Closed-form bounds for bisanthene in the Hubbard model

The molecule is C₂₈H₁₄, with the SMILES c1cc2cc3cccc4c5cccc6cc7cccc8c(c1)c2c(c34)c(c78)c65. Its 28 carbons, numbered in that order, have one π orbital each, and the 35 bonds are 1–2–…–22, 23–24–25, 26–27, 1–22, 3–23, 5–25, 9–25, 10–28, 14–28, 16–27, 20–27, 21–23, 24–26 and 26–28. The Hamiltonian is H = −t Σ hᵢⱼ + U Σ nᵢ↑nᵢ↓, where hᵢⱼ = Σσ (c†ᵢσ cⱼσ + h.c.) hops along a bond. Here t = 1 and U = 12, so energies are in units of t.

We bracket E₀, the lowest energy of this finite lattice model with 28 π electrons, from the bond graph and its spectrum. Working figures are rounded, while bounds come from interval arithmetic.

Bounds are rounded outwards (lower ones down, upper ones up), and working figures to the nearest. Gaps and percentages come from the printed bounds.

The graph is bipartite, with the 14 atoms 1, 3, 5, 7, 9, 11, 13, 15, 17, 19, 21, 24, 27 and 28 on one sublattice and 14 on the other, so by Lieb's theorem the ground state has spin 0. Its adjacency matrix A has no zero eigenvalues, and the eigenvalues are ±x, where y = x² solves y¹⁴ − 35y¹³ + 539y¹² − … + 256 = 0. So x = 2.7017, 2.2898, 2.2784, 1.8912, 1.6979, 1.6576, 1.3466, 1.3174, 1.1098, 1 (twice), 0.8665, 0.7046 and 0.1774. Dropping the repulsion gives E₀ ≥ −2Σx ≥ −40.078.

At half filling the repulsion equals 6Σ(nᵢ − 1)². Give each atom all of its repulsion and half of each hop. Its d neighbours act as one orbital with hopping √d/2, so that star's lowest energy is 3 − √(9 + d). With 14 of degree 2 and 14 of degree 3, E₀ ≥ −14×0.3167 − 14×0.4642 = −10.9326.

Langer and Mattis's bound splits H − 84 by spin, into two copies of Tσ + 3Σsᵢ(nᵢσ − ½), where Tσ is one spin's hopping and sᵢ = 2nᵢ,−σ − 1 = ±1 is conserved. With s the diagonal matrix of those signs, each is at least −½tr√(A² + 9 − 3(As + sA)). Changing sign on one sublattice reverses only the last term, so by concavity it can be dropped:
E₀ ≥ 84 − tr√(A² + 9) ≈ 84 − 2(4.0372 + 3.7740 + 3.7671 + 3.5464 + 3.4472 + 3.4275 + 3.2884 + 3.2765 + 3.1987 + 2×3.1623 + 3.1226 + 3.0816 + 3.0052) = −10.5940, and the certified bound is E₀ ≥ −10.594.

For upper bounds, let the two spins fill the negative levels of −A with opposite staggered potentials ±Δ. At Δ = 5.8, with ω = √(x² + Δ²), each eigenvalue ±x contributes −x²/ω to the hopping energy and Δ/ω to the total staggered moment.

x | eigenvalues | ω | x²/ω | Δ/ω
2.7017 | 2 | 6.3984 | 1.1408 | 0.9065
2.2898 | 2 | 6.2356 | 0.8408 | 0.9301
2.2784 | 2 | 6.2315 | 0.8330 | 0.9308
1.8912 | 2 | 6.1005 | 0.5863 | 0.9507
1.6979 | 2 | 6.0434 | 0.4770 | 0.9597
1.6576 | 2 | 6.0322 | 0.4555 | 0.9615
1.3466 | 2 | 5.9543 | 0.3045 | 0.9741
1.3174 | 2 | 5.9477 | 0.2918 | 0.9752
1.1098 | 2 | 5.9052 | 0.2086 | 0.9822
1.0000 | 4 | 5.8856 | 0.1699 | 0.9855
0.8665 | 2 | 5.8644 | 0.1280 | 0.9890
0.7046 | 2 | 5.8426 | 0.0850 | 0.9927
0.1774 | 2 | 5.8027 | 0.0054 | 0.9995

The hopping energy is −11.3930, and the moment per atom is m = 0.96593. Each atom's double occupancy is (1 − mᵢ²)/4, and uneven moments only lower the total, so this spin-density wave's repulsion is at most 84(1 − m²) ≈ 5.6263, and E₀ ≤ −5.766. A self-consistent unrestricted determinant reaches −5.769.

A product of singlets puts the six-electron ground state on the hexagons {1, 2, 3, 21, 22, 23}, {5, 6, 7, 8, 9, 25}, {10, 11, 12, 13, 14, 28} and {16, 17, 18, 19, 20, 27} (at most −1.3998 each) and the two-electron one on 24–26 (6 − √40 = −0.3246), and leaves one electron on each of atoms 4 and 15. The other 10 bonds average to zero, so E₀ ≤ −5.923.

With the product of singlets, −10.594 ≤ E₀ ≤ −5.923, a gap of 79% of that state's binding energy from separate atoms. The ground state is also a trial state at any other U′, with energy E₀ + (U′ − 12)D, where D = Σ⟨nᵢ↑nᵢ↓⟩. Langer and Mattis's bound is −18.687 at U′ = 5.5 and −3.508 at U′ = 39.5, so (−3.508 + 5.923)/27.5 ≤ D ≤ (−5.923 + 18.687)/6.5. The mean double occupancy D/28 therefore lies between 0.003 and 0.071.